Barta and Temple with polynomials for a Coulomb-plus-quadratic potential in a ball

(a) A particle in the unit ball, with ψ = 0 on the boundary, has H = −∇² + V with V = 3/r + 12r² (ħ²/2m = 1). E₀ is its lowest energy with angular momentum ℓ = 1. Enclose E₀.
(b) As in (a), with V = 3/r + 30r².

Bounds are rounded outwards (lower ones down, upper ones up), the second level without V is rounded down, and energy variances are rounded up. Gaps and percentages come from the rounded numbers as printed.

(a) Writing ψ = rYf(r), with Y a spherical harmonic, makes f a radial function in 5 dimensions, with ∇²f = f″ + 4f′/r and weight r⁴.

If f > 0 inside, Barta's inequality gives E₀ ≥ inf U, where U = Hf/f.

For f = (1 − r)(1 − 2r/3) = 1 − 5r/3 + 2r²/3, Hf = 29/(3r) − 35/3 + 2r + 12r² − 20r³ + 8r⁴, and
  r(3 − 2r)(U − 111/4) = 29 − 357r/4 + 111r²/2 + 36r³ − 24r⁴ = (r − 2/3)²[(1 − r)(20 + 24r) + 139/96] + (4805/96)(r − 58/93)² ≥ 0
so E₀ ≥ 111/4 = 27.75.

Without V the second level of this sector is j² > 59, with j the second zero of the Bessel function of order 3/2. As
  r(V − 9) = 3 − 9r + 12r³ = (r − 1/2)²(12 + 12r) ≥ 0
H's second level is E₁ ≥ 59 + 9 = 68 = ρ. If E₁ ≥ ρ, then (H − E₀)(H − ρ) ≥ 0, so a state of mean energy η < ρ and variance σ² gives Temple's bounds η − σ²/(ρ − η) ≤ E₀ ≤ η.

For f = 1 − r/2 − 3r²/2 + r³, (H − 30)f = 5/r − 33/2 − 15r/2 + 60r² − 36r³ − 18r⁴ + 12r⁵. Averaging over the normalized measure, ⟨rⁿ⟩ = 5/(n + 5). Then
  ‖f‖² = ⟨1 − r − 11r²/4 + 7r³/2 + 5r⁴/4 − 3r⁵ + r⁶⟩ = 1 − 5/6 − 55/28 + 35/16 + 25/36 − 3/2 + 5/11 = 431/11088
  (f, (H − 30)f) = ⟨5/r − 19 − 27r/4 + 187r²/2 − 285r³/4 − 195r⁴/2 + 135r⁵ − 15r⁶ − 36r⁷ + 12r⁸⟩ = 25/4 − 19 − 45/8 + 935/14 − 1425/32 − 325/6 + 135/2 − 75/11 − 15 + 60/13 = 961/96096
  ‖(H − 30)f‖² = ⟨25/r² − 165/r + 789/4 + 1695r/2 − 9135r²/4 + 108r³ + 4854r⁴ − 4446r⁵ − 1044r⁶ + 2736r⁷ − 540r⁸ − 432r⁹ + 144r¹⁰⟩ = 125/3 − 825/4 + 789/4 + 2825/4 − 6525/4 + 135/2 + 8090/3 − 2223 − 5220/11 + 1140 − 2700/13 − 1080/7 + 48 = 1861/6006
so η = 30 + (961/96096)/(431/11088) = 339063/11206 and σ² = (1861/6006)/(431/11088) − (2883/11206)² < 7.91. Thus E₀ ≥ 339063/11206 − 7.91/(68 − 339063/11206) > 30.047.

So 30.047 ≤ E₀ ≤ 30.258, a gap of 1.0% of the kinetic energy (20.2). Numerically (uncertified) E₀ ≈ 30.2214. On the same scale the lower bounds 27.750 and 30.047 miss it by 12% and 0.86%, and the upper by 0.18%.

(b) For f = (1 − r)(1 − 2r/3) = 1 − 5r/3 + 2r²/3, Hf = 29/(3r) − 35/3 + 2r + 30r² − 50r³ + 20r⁴, and
  r(3 − 2r)(U − 100/3) = 29 − 106r + 200r²/3 + 90r³ − 60r⁴ = (r − 1/2)²[(1 − r)(30 + 60r) + 613/8] + (121/24)(r − 15/22)² ≥ 0
so E₀ ≥ 100/3 > 33.33.

As
  r(V − 12) = 3 − 12r + 30r³ = (r − 1/3)²(11 + 30r) + 9(r − 4/9)² ≥ 0
H's second level is E₁ ≥ 59 + 12 = 71 = ρ.

For f = 1 − r − r²/2 + r³/2, (H − 37)f = 7/r − 35 + 53r/2 + 50r² − 97r³/2 − 15r⁴ + 15r⁵. Averaging over the normalized measure, ⟨rⁿ⟩ = 5/(n + 5). Then
  ‖f‖² = ⟨1 − 2r + 2r³ − 3r⁴/4 − r⁵/2 + r⁶/4⟩ = 1 − 5/3 + 5/4 − 5/12 − 1/4 + 5/44 = 1/33
  (f, (H − 37)f) = ⟨7/r − 42 + 58r + 89r²/2 − 517r³/4 + 87r⁴/4 + 317r⁵/4 − 127r⁶/4 − 15r⁷ + 15r⁸/2⟩ = 35/4 − 42 + 145/3 + 445/14 − 2585/32 + 145/12 + 317/8 − 635/44 − 25/4 + 75/26 = −103/96096
  ‖(H − 37)f‖² = ⟨49/r² − 490/r + 1596 − 1155r − 13907r²/4 + 5835r³ + 2379r⁴/2 − 6695r⁵ + 6589r⁶/4 + 2955r⁷ − 1230r⁸ − 450r⁹ + 225r¹⁰⟩ = 245/3 − 1225/2 + 1596 − 1925/2 − 69535/28 + 29175/8 + 3965/6 − 6695/2 + 2995/4 + 4925/4 − 6150/13 − 1125/7 + 75 = 503/728
so η = 37 + (−103/96096)/(1/33) = 107641/2912 and σ² = (503/728)/(1/33) − (103/2912)² < 22.8. Thus E₀ ≥ 107641/2912 − 22.8/(71 − 107641/2912) > 36.29.

So 36.29 ≤ E₀ ≤ 36.97, a gap of 3.3% of the kinetic energy (20.5). Numerically (uncertified) E₀ ≈ 36.649. On the same scale the lower bounds 33.33 and 36.29 miss it by 16% and 1.8%, and the upper by 1.6%.